Error bounds on the kinetic energy of chlorine dioxide

Chlorine dioxide, ClO₂, lies in the yz plane, with z pointing from Cl along the bisector of its two equal bonds. It has Cl–O = 1.52 Å and ∠OClO = 118°. Ĥ is the Coulomb Hamiltonian of 19 electrons (14 more are frozen) in 12 orbitals: 5a₁² 3b₂² 6a₁² 7a₁² 2b₁² 4b₂² 5b₂² 8a₁² 1a₂² 3b₁¹ of Hartree–Fock (ROHF) in cc-pVDZ, and the 2 virtual combinations closest to the STO-3G space. Its rounded integrals define a finite-basis problem, not the continuum one. Energies are in mEh, with totals counted from E(ROHF) = −608.944 Eh. The spin-averaged Fock levels are 5a₁ −1528 (52% on O), 3b₂ −1382 (80% on O), 6a₁ −1017 (53% on O), 7a₁ −716 (51% on O), 2b₁ −708 (66% on Cl), 4b₂ −707 (72% on O), 5b₂ −524 (100% on O), 8a₁ −516 (85% on O), 1a₂ −512 (100% on O), 3b₁ −239 (65% on O), 9a₁ 283 (60% on O) and 6b₂ 360 (52% on Cl). Percentages are uncertified weights of orbitals on sets of like atoms and, below, of vectors in excitations i → a of the ROHF determinant (only the largest are listed).

ψ is the lowest of 2106 ²B₁ states (in C₂v), and A is the kinetic energy, ½Σp² over the 19 active electrons (in Eh). Operators are projected on these states. Atomic orbitals are the valence STO-3G functions, projected on the active orbitals and Löwdin-orthogonalized. Enclose ⟨A⟩ in ψ from the means E, a and standard deviations σ, Δ of Ĥ, A in trial states φ: configuration interaction truncated by excitation rank. A sharp floor under the second level may be used. Bounds are rounded outwards. Widths are taken from the printed bounds; other table entries, intermediate steps and diagnostics use unrounded values.

As an exception, ratios quoted in the text come from the printed numbers. Bounds on sin θ are rounded up, and the worst-case cos θ down.

The one-electron matrix of A has the rounded eigenvalues 2.14, 2.15, 2.24, 2.3, 2.65, 2.67, 2.82, 2.89, 2.95, 3.19, 4.84, 4.91. Filling the unrounded ones from either end with 10 up spins and 9 down spins gives A₋ = 48.8 ≤ A ≤ A₊ = 60.7. Shell by shell, ROHF gives 2×2.841 (5a₁) + 2×2.901 (3b₂) + 2×3.456 (6a₁) + 2×2.377 (7a₁) + 2×2.200 (2b₁) + 2×2.766 (4b₂) + 2×2.410 (5b₂) + 2×2.538 (8a₁) + 2×2.239 (1a₂) + 2.899 (3b₁) ≈ 50.35. The determinant's Δ² = 2×0.720² (6a₁ → 9a₁) + 2×0.444² (3b₂ → 6b₂) + 2×0.388² (4b₂ → 6b₂) + 2×0.272² (5b₂ → 6b₂) + 2×0.172² (7a₁ → 9a₁) + 0.201² (2b₁ → 3b₁) + … ≈ 1.43², and its σ² = 420² is 8.2% 8a₁ 1a₂ → 3b₁ 6b₂, 8.1% 5b₂ 1a₂ → 3b₁ 9a₁ and 6.4% 7a₁ 4b₂ → 9a₁ 6b₂. The second ²B₁ level (60% 2b₁ → 3b₁), rounded down, is β = 172. A verified Cholesky factorization of Ĥ − β plus a rank-one term proves that only ψ lies below it (this step needs the whole matrix, and is not timed below).

Write ψ = φ cos θ + χ sin θ, with χ ⊥ φ. Any admixture of levels above β adds to the spread of φ's energy, so (Temple, Eckart) tan θ ≤ σ/(β − E), which for CISD is 151.2/(172 + 111.2): at worst, sin θ = 0.472 and cos θ = 0.8815. If B ⪰ 0 has mean b in φ, Cauchy–Schwarz gives ⟨B⟩ ≥ ⟨ψ|B|φ⟩²/b ≥ (b cos θ − Δ sin θ)²/b for a positive bracket (Weinhold). Here a = 50.60 and Δ = 1.560. For B = A − 48.8 the bracket is 1.80×0.8815 − 1.560×0.472 = 0.85, so ⟨A⟩ ≥ 48.8 + 0.85²/1.80 ≈ 49.2. For B = 60.7 − A the bracket is 10.10×0.8815 − 1.560×0.472 = 8.17, so ⟨A⟩ ≤ 60.7 − 8.17²/10.10 ≈ 54.1.

The same steps for each trial state, with the milliseconds taken to find it, give:
φ | dimension | ms | E | σ | a | Δ | sin θ ≤ | lower | upper
ROHF | 1 | <0.1 | 0.0 | 420 | 50.35 | 1.43 | 0.926 | A₋ | 60.1
CIS | 16 | 0.2 | −0.6 | 419 | 50.35 | 1.42 | 0.925 | A₋ | 60.1
CISD | 167 | 1 | −111.2 | 151 | 50.60 | 1.56 | 0.472 | 49.2 | 54.1
CISDT | 738 | 34 | −117.6 | 91.9 | 50.63 | 1.59 | 0.303 | 49.6 | 52.5
CISDTQ | 1651 | 360 | −120.8 | 23.8 | 50.65 | 1.61 | 0.0809 | 50.39 | 50.98

The ROHF value, 50.353, is first excluded by CISDTQ, and that proves that correlation in this space raises ⟨A⟩ by 0.03 to 0.63 Eh. The width at CISDTQ is 2.0 times 0.302, the distance from ROHF's 50.353 to the uncertified true 50.655.

Diagonalization (uncertified) gives E₀ = −121.02 and ⟨A⟩ = 50.655, and locates the slack. For some of the trial states, the table compares the bound on sin θ that an exact E₀ would allow with the true value, and then shows what the error χ is made of and how much it changes ⟨A⟩:
φ | E − E₀ | Eckart's √((E − E₀)/(β − E₀)) | true sin θ | χ | cosine of χ and (A − a)φ | linear term, sin 2θ ⟨χ, Aφ⟩ | ⟨A⟩ − a
CISD | 9.8 | 0.19 | 0.079 | 52% triples | 0.13 | 0.031 | 0.059
CISDT | 3.4 | 0.11 | 0.042 | 86% quadruples | 0.11 | 0.015 | 0.025
CISDTQ | 0.17 | 0.025 | 0.0078 | 91% 5-fold excitations | 0.056 | 0.0014 | 0.0019

At CISDT, the bound on sin θ is 7.2 times the truth: it allows for an error only 293 above E₀, while the root-mean-square excitation is 2210. For CISDT, (A − a)φ is 64% singles and χ mainly quadruples, and taking the two as parallel overstates the linear term 9.1-fold.

With CISDTQ's sin θ ≤ 0.0809, other observables are bounded too:
observable | range | ROHF | a | Δ | lower | upper
spin population of O, n↑ − n↓ on that atom for the largest S_z, averaged over the 2 such atoms | [−1, 1.5] | 0.33 | 0.36 | 0.379 | 0.29 | 0.44
inverse-distance sum at O, Σ1/r over the active electrons, with r measured from the O nucleus, averaged over the 2 such atoms (in a₀⁻¹) | [9.79, 12.11] | 10.65 | 10.65 | 0.350 | 10.58 | 10.72

Varying Cl–O, with new orbitals, CISDTQ gives:
Cl–O | β − E | σ | sin θ ≤ | range | a | Δ | lower | upper
1.30 Å | 451 | 13.7 | 0.0304 | [50.6, 64.6] | 52.17 | 1.67 | 52.06 | 52.29
1.52 Å | 293 | 23.8 | 0.0809 | [48.8, 60.7] | 50.65 | 1.61 | 50.39 | 50.98
1.80 Å | 102 | 29.2 | 0.275 | [48.09, 57.1] | 50.26 | 1.37 | 49.43 | 51.49
2.40 Å | 8 | 9.97 | 0.782 | [48.59, 54.08] | 51.23 | 0.774 | 49.00 | 53.60